Barta bounds for the even (0,0) level of charges 3 and 2 in a plane at R = 0.4

An electron in ℝ² has H = −½Δ − 3/r_A − 2/r_B in atomic units, with A and B fixed 0.4 apart. With ξ = (r_A+r_B)/0.4 and η = (r_B−r_A)/0.4, the even (0,0) state is f(ξ)g(η), where f has no node and g has no node. We enclose its energy E without any integral.

Bounds are rounded outwards (lower ones down, upper ones up). Gaps come from the printed bounds.

The atomic ψ = exp(−6r_A) has Hψ/ψ = −18 − 2/r_B, which has no floor. With both cusps, exp(−6r_A − 4r_B) has Hψ/ψ = −26 − 24cos θ, where AB subtends θ at the electron, so −50 ≤ E ≤ −2.

For E = −(25/2)p², 2r_Ar_B(H−E) acts on fg as the sum of
X = −(ξ²−1)∂² − ξ∂ + p²(ξ²−1) − 2ξ and Y = −(1−η²)∂² + η∂ + p²(1−η²) − 0.4η.
X's lowest eigenvalue α and Y's lowest β grow with p and cancel at this level, so α + β ≥ 0 at some p proves E ≥ −(25/2)p². By Barta's inequality they lie within the ranges of Xf/f and Yg/g for positive trial functions.

From below, take p = 1.398, t = (ξ−1)/(ξ+1) in [0,1), and f = (ξ+1)^(0.216) e^(−1.398ξ)h(t). Then Xf/f has the term (2.796×0.716 − 2)ξ ≥ 0.001936, and the rest is −0.7119 + 0.0613t − [t(1−t)²h″ + (0.5 − 7.16t + 1.068t²)h′]/h. Put h = exp(∫v dt) with v = −0.009. That makes the rest
−0.7074 − 0.0032t + 0.0098t² − (8×10⁻⁵)t³,
whose turning and end values are −0.7074 at t = 0, −0.7077 at 0.16 and −0.7009 at 1. Adding the ξ term's 0.001936, α ≥ −0.706.
Put g = exp(∫v dη) with v = 0.626 + 0.764η − 0.281η². Then Yg/g = 1.9544 − 0.4η − 1.9544η² − (1−η²)(1.1559 + 0.3945η + 0.2319η² − 0.4294η³ + 0.0790η⁴) + η(0.626 + 0.764η − 0.281η²)
= 0.7985 − 0.1685η − 0.2664η² + 0.5429η³ + 0.1529η⁴ − 0.4294η⁵ + 0.0790η⁶,
whose turning and end values are 0.8190 at η = −1, 0.7086 at −0.79, 0.8176 at −0.21, 0.7088 at 0.62, 0.7157 at 0.88 and 0.7090 at 1. So β ≥ 0.708, α + β ≥ 0.002, and E ≥ −(25/2)(1.398)² ≥ −24.44. Here and below, coefficients are shown rounded, but each step and value uses the exact ones.

From above, take p = 1.375, and f = (ξ+1)^(0.22) e^(−1.375ξ)h(t). Then Xf/f has the term (2.75×0.72 − 2)ξ ≤ −0.02, and the rest is −0.715 + 0.0616t − [t(1−t)²h″ + (0.5 − 7.06t + 1.06t²)h′]/h. Put h = exp(∫v dt) with v = −0.01. That makes the rest
−0.71 − 0.0091t + 0.0108t² − 0.0001t³,
whose turning and end values are −0.7100 at t = 0, −0.7119 at 0.42 and −0.7084 at 1. Adding the ξ term's −0.02, α ≤ −0.728.
Put g = exp(∫v dη) with v = 0.69 + 0.71η − 0.29η². Then Yg/g = 1.8906 − 0.4η − 1.8906η² − (1−η²)(1.1861 + 0.3998η + 0.1039η² − 0.4118η³ + 0.0841η⁴) + η(0.69 + 0.71η − 0.29η²)
= 0.7045 − 0.1098η − 0.0984η² + 0.5216η³ + 0.0198η⁴ − 0.4118η⁵ + 0.0841η⁶,
whose turning and end values are 0.7100 at η = −1, 0.6274 at −0.80, 0.7186 at −0.22, 0.6746 at 0.37, 0.7208 at 0.89 and 0.7100 at 1. So β ≤ 0.721, α + β ≤ −0.007, and E ≤ −(25/2)(1.375)² ≤ −23.63.

At p = 1.398, α's floor −0.706 becomes −0.710 without the coefficient −0.009. At p = 1.398, β's floor 0.708 becomes 0.08 without the coefficient 0.626, −0.06 without the coefficient 0.764 and 0.41 without the coefficient −0.281. Without (ξ+1)^(0.216), Xf/f would fall like −0.602ξ and give no bound.

Tuning p and the polynomials in the two exponents, of the listed degrees in t and η, gives these bounds on E. It starts from a fit to the finite-difference results below. The slack is how far the floors lie under α and β at the true p.
degrees | lower | upper | gap/(−E) | slack under α, β | time
0, 0 | −72.6 | −13.8 | 244% | 0.004, 1 | 7 ms
0, 1 | −50.1 | −21.6 | 118% | 0.004, 0.7 | 0.1 s
1, 2 | −26.5 | −23.1 | 14% | 7×10⁻⁵, 0.1 | 0.1 s
1, 3 | −24.38 | −23.83 | 2.3% | 7×10⁻⁵, 0.02 | 0.1 s
2, 4 | −24.38 | −23.92 | 1.9% | 2×10⁻⁶, 0.02 | 0.2 s
3, 6 | −24.122 | −24.097 | 0.10% | <10⁻⁶, 0.0008 | 0.2 s
4, 8 | −24.1096 | −24.1077 | 0.0079% | <10⁻⁶, 6×10⁻⁵ | 0.2 s

Finite differences, uncertified, give E ≈ −24.1086 and α = −β ≈ −0.7168. At degree 3, the best Yg/g touches its floor at −0.79 (weight 0.20), 0.62 (weight 0.42) and 1.00 (weight 0.38), the weights being the Lagrange multipliers of the search for the highest floor. As a distribution these have ⟨η⟩ = 0.48 and ⟨η²⟩ = 0.67, against the true 0.57 and 0.65.